Exactly solvable pieces for the mixed-spin (1/2, 3/2) Heisenberg model on a modulated square-octagon lattice, J = (1, −2/3, 3/4)

Spins 1/2 (A sites) and 3/2 (B sites) sit on an infinite square-octagon lattice with a periodic pattern of couplings. Its 2D cell has eight sites (A1 to A4, B1 to B4), and B2(0,1) is B2 shifted by (0,1) cells. Each cell's twelve bonds form three symmetry classes:
class 1, J₁ = 1: A1–A2, A1–A4, A2–A3, A3–A4 (making squares)
class 2, J₂ = −2/3: B1–B2, B1–B3, B2–B4, B3–B4 (making squares)
class 3, J₃ = 3/4: A1–B1, A2–B2(0,1), A3–B4(1,1), A4–B3(1,0) (making dimers)
H = Σ J Sᵢ·Sⱼ counts each bond once, with ħ = 1. Bound the ground-state energy per site, e.

Decimal bounds are rounded outwards (lower ones down, upper ones up). Gaps and percentages come from the printed numbers.

Let cₖ be the mean of ⟨S·S⟩ over class k. The classes have 1/2, 1/2 and 1/2 bonds per site, so e = (1/2)c₁ − (1/3)c₂ + (3/8)c₃. An operator inequality on a small piece, averaged over its symmetry copies, constrains c₁, c₂ and c₃ in any state. Minimizing e under such constraints gives a lower bound. A piece's sites are numbered as listed, and a sum of spins shares its letter with its quantum number.

Single bonds allow −3/4 ≤ c₁ ≤ 1/4 for spins 1/2 and 1/2, −15/4 ≤ c₂ ≤ 9/4 for spins 3/2 and 3/2 and −5/4 ≤ c₃ ≤ 3/4 for spins 1/2 and 3/2, so e ≥ −51/32, with the optimum c = (−3/4, 9/4, −5/4).

Stars.
(a) On the two-arm star {A1, A2, B1}, K = S₂+S₃ and T = S₁+K give S₁·K = (1/2)T(T+1) − (1/2)K(K+1) − 3/8, with minimum −3/2 at (K, T) = (2, 3/2) (next −1 at (1, 1/2), then 1/2 at (1, 3/2)). Its bonds 1–2 (class 1) and 1–3 (class 3) give c₁ + c₃ ≥ −3/2, which the last optimum's −2 violates.
(b) On the three-arm star {A1, A2, A4, B1}, K = S₂+S₃+S₄ and T = S₁+K give S₁·K = (1/2)T(T+1) − (1/2)K(K+1) − 3/8, with minimum −7/4 at (K, T) = (5/2, 2) (next −5/4 at (3/2, 1), then −3/4 at (1/2, 0)). Its bonds 1–2, 1–3 (class 1) and 1–4 (class 3) give 2c₁ + c₃ ≥ −7/4, which the last optimum's −11/4 violates.
By c₂ ≤ 9/4, (a) and (b), e = (1/3)(−c₂) + (1/4)(c₁ + c₃) + (1/8)(2c₁ + c₃) ≥ −3/4 − 3/8 − 7/32 = −43/32, now at c = (−1/4, 9/4, −5/4).

Complete multipartite pieces.
(c) On the square {A1, A3, A2, A4} (opposite corners first), K = S₁+S₂, L = S₃+S₄ and T = K+L give K·L = (1/2)T(T+1) − (1/2)L(L+1) − (1/2)K(K+1), with minimum −2 at (K, L, T) = (1, 1, 0) (next −1 at (1, 1, 1)). Its four bonds of class 1 give 4c₁ ≥ −2, which the last optimum's −1 satisfies.
They gain nothing, as c = (−1/4, 9/4, −5/4) still satisfies both inequalities kept for these pieces. The other is 4c₂ ≥ −12, from equal weights on the square {B1, B4, B2, B3} (opposite corners first).

Trial states give upper bounds.
Put A2, A4, B1, B2, B3 and B4 down and A1 and A3 up, reversing with each step along the first or second axis. Then 4 of 4, 0 of 4 and 4 of 4 bonds are antiparallel, so c = (−1/4, 9/4, −3/4) and e ≤ −37/32 = −1.15625.
On each antiparallel bond, with i up and j down, now apply exp(−2iθ SˣᵢSʸⱼ), and write s = sin θ, u = cos θ. These gates commute, and a partner of spin S shortens a site's mean spin by u^(2S). Summing 2S over a site's partners gives m = 5 (A1, A2, A3, A4) and 1 (B1, B2, B3, B4). With g = uᵐ⁻¹, a gated bond's ⟨S·S⟩ is multiplied by gᵢgⱼ + s(gᵢ + gⱼ), and any other's by u^(2S) for each partner that its ends don't share:
  c₁ = −(1/4)u⁸ − (1/2)su⁴
  c₂ = (9/4)u²
  c₃ = −(3/4)u⁴ − (3/4)s − (3/4)su⁴
At s = 0.2, c ≈ (−0.3045, 2.16, −0.9794) and e ≤ −1.2395.
Or isolate the square {A1, A3, A2, A4} and the square {B1, B4, B2, B3}, repeated in every cell. Rotation-averaged ground states make all other bonds vanish. On {A1, A3, A2, A4}, the levels are those of (c). On {B1, B4, B2, B3}, K = S₁+S₂, L = S₃+S₄ and T = K+L give −(2/3)K·L = −(1/3)T(T+1) + (1/3)L(L+1) + (1/3)K(K+1), with minimum −6 at (K, L, T) = (3, 3, 6). So e ≤ (−2 − 6)/8 = −1.

Each row keeps the pieces above it, except in the last column. Gaps run from the exact fractions above to the −1.2395 of the gated state, relative to its magnitude.
pieces added | inequalities kept for these pieces (the strongest for each left side) | e ≥ | gap | e ≥ from these and single bonds
single bonds | 6 | −1.5938 | 29% | −1.5938
stars | 6 | −1.3438 | 8.4% | −1.3438
complete multipartite pieces | 2 | −1.3438 | 8.4% | −1.4688
The last column also rests on:
  for complete multipartite pieces, e = (1/3)(−c₂) + (3/8)c₃ + (1/8)(4c₁) ≥ −3/4 − 15/32 − 1/4 = −47/32
Of the inequalities kept in all rows together, four aren't printed above, as no bound in the table needs them.

So −1.3438 ≤ e ≤ −1.2395. The gated state leaves slack 0.0900 in c₂ ≤ 9/4, 0.2161 in (a) and 0.1616 in (b). Multiplied by 1/3, 1/4 and 1/8, that is 29%, 52% and 19% of the gap of 0.1043. With e ≤ −1.2395, single bonds and the lettered inequalities force −0.500 ≤ c₁ ≤ −0.041; c₂ ≥ 1.937; c₃ ≤ −0.638.